Exactly solvable pieces for the SU(4) Heisenberg model on the breathing kagome lattice, J = (1, 2/3)

SU(4) spins, each with four colours, sit on the infinite breathing kagome lattice. Its 2D cell has three sites (A1 to A3), and A2(1,−1) is A2 shifted by (1,−1) cells. Each cell's six bonds form two symmetry classes:
class 1, J₁ = 1: A1–A2, A1–A3, A2–A3 (making triangles)
class 2, J₂ = 2/3: A1–A2(1,−1), A1–A3(0,−1), A2–A3(−1,0) (making triangles)
H = Σ J Pᵢⱼ counts each bond once, and Pᵢⱼ swaps two sites' colours. Bound the ground-state energy per site, e.

Decimal bounds are rounded outwards (lower ones down, upper ones up). Gaps and percentages come from the printed numbers.

Let pₖ be the mean of ⟨P⟩ over class k. The classes have 1 and 1 bonds per site, so e = p₁ + (2/3)p₂. An operator inequality on a small piece, averaged over its symmetry copies, constrains p₁ and p₂ in any state. Minimizing e under such constraints gives a lower bound. A piece's sites are numbered as listed. The sum C of all swaps within a set equals Σ (column − row) over the boxes of its Young diagram, which has at most four rows, and subsets' diagrams combine by the Littlewood–Richardson rule. Diagrams are given by row lengths, in the order of the C terms.

Single bonds allow −1 ≤ p₁, p₂ ≤ 1, so e ≥ −5/3, with the optimum p = (−1, −1).

Stars.
(a) On the four-arm star {A1, A2, A3, A3(0,−1), A2(1,−1)}, P₁₂+P₁₃+P₁₄+P₁₅ = C(1…5) − C(2…5) has minimum −3, at [2,1³] [2,1,1] (C = −5, −2), and next −2, for example at [2,2,1] [2,2] (C = −2, 0). Its bonds 1–2, 1–3 (class 1) and 1–4, 1–5 (class 2) give 2p₁ + 2p₂ ≥ −3, which the last optimum's −4 violates.
By p₁ ≥ −1 and (a), e = (1/3)p₁ + (1/3)(2p₁ + 2p₂) ≥ −1/3 − 1 = −4/3, now at p = (−1, −1/2).

Simplices gain nothing, as p = (−1, −1/2) still satisfies both inequalities kept for these pieces: 3p₂ ≥ −3, from equal weights on the triangle {A1, A3(0,−1), A2(1,−1)}; and 3p₁ ≥ −3, from equal weights on the triangle {A1, A2, A3}.

Pieces with weighted inner bonds gain nothing, as p = (−1, −1/2) still satisfies all 12 inequalities kept for these pieces, which aren't listed here.

Trial states give upper bounds.
A group of n sites, antisymmetrized in n colours, has P = −1 inside. Between groups of n and m sites with s colours in common, ⟨P⟩ = s/(nm).
Colour {A1, A3(0,−1)} with 1,2, {A2, A3} with 3,4, {A1(0,1), A2(0,1)} with 1,2, {A3(0,1), A1(0,2)} with 3,4, {A2(0,2), A3(0,2)} with 1,2 and {A1(0,3), A2(0,3)} with 3,4, and repeat by (2,−4) and (1,0). Then p₁ = (4 × (−1) + 8 × 0)/12 = −1/3 and p₂ = (2 × (−1) + 8 × 0 + 2 × 1/2)/12 = −1/12, so e ≤ −7/18 < −0.3888.
Colour {A1, A2, A3} with 1,2,3, {A1(0,1), A2(0,1), A3(0,1)} with 2,3,4 and {A1(0,2), A2(0,2), A3(0,2)} with 1,2,4, and repeat by (1,1) and (1,−2). Then p₁ = −1 and p₂ = 2/9, so e ≤ −23/27 < −0.8518.
Random colours have e = 5/12, and the second state gains 137/108 on that.

Each row keeps the pieces above it, except in the last column. Gaps run from the exact fractions above to the −23/27 of the second state, relative to that gain.
pieces added | inequalities kept for these pieces (the strongest for each left side) | e ≥ | gap | e ≥ from these and single bonds
single bonds | 4 | −1.6667 | 64% | −1.6667
stars | 5 | −1.3334 | 38% | −1.3334
simplices | 2 | −1.3334 | 38% | −1.6667
pieces with weighted inner bonds | 12 | −1.3334 | 38% | −1.6667
Of the inequalities kept in all rows together, 16 aren't printed above, as no bound in the table needs them.

So −1.3334 ≤ e ≤ −0.8518. The second state leaves slack 0 in p₁ ≥ −1 and 13/9 in (a). Multiplied by 1/3 and 1/3, that is 0% and 100% of the gap of 13/27. With e ≤ −23/27, single bonds and the lettered inequalities force p₁ ≤ −0.185; p₂ ≤ 0.223. Separable pairs have p₁ ≥ 0, so there are entangled bonds in class 1.

Varying J₂ alone needs no new inequality. The bound is then a broken line:
J₂ | optimal p | e ≥
0 to 1 | (−1, −1/2) | −1 − (1/2)J₂
1 to 2 | (−1/2, −1) | −1/2 − J₂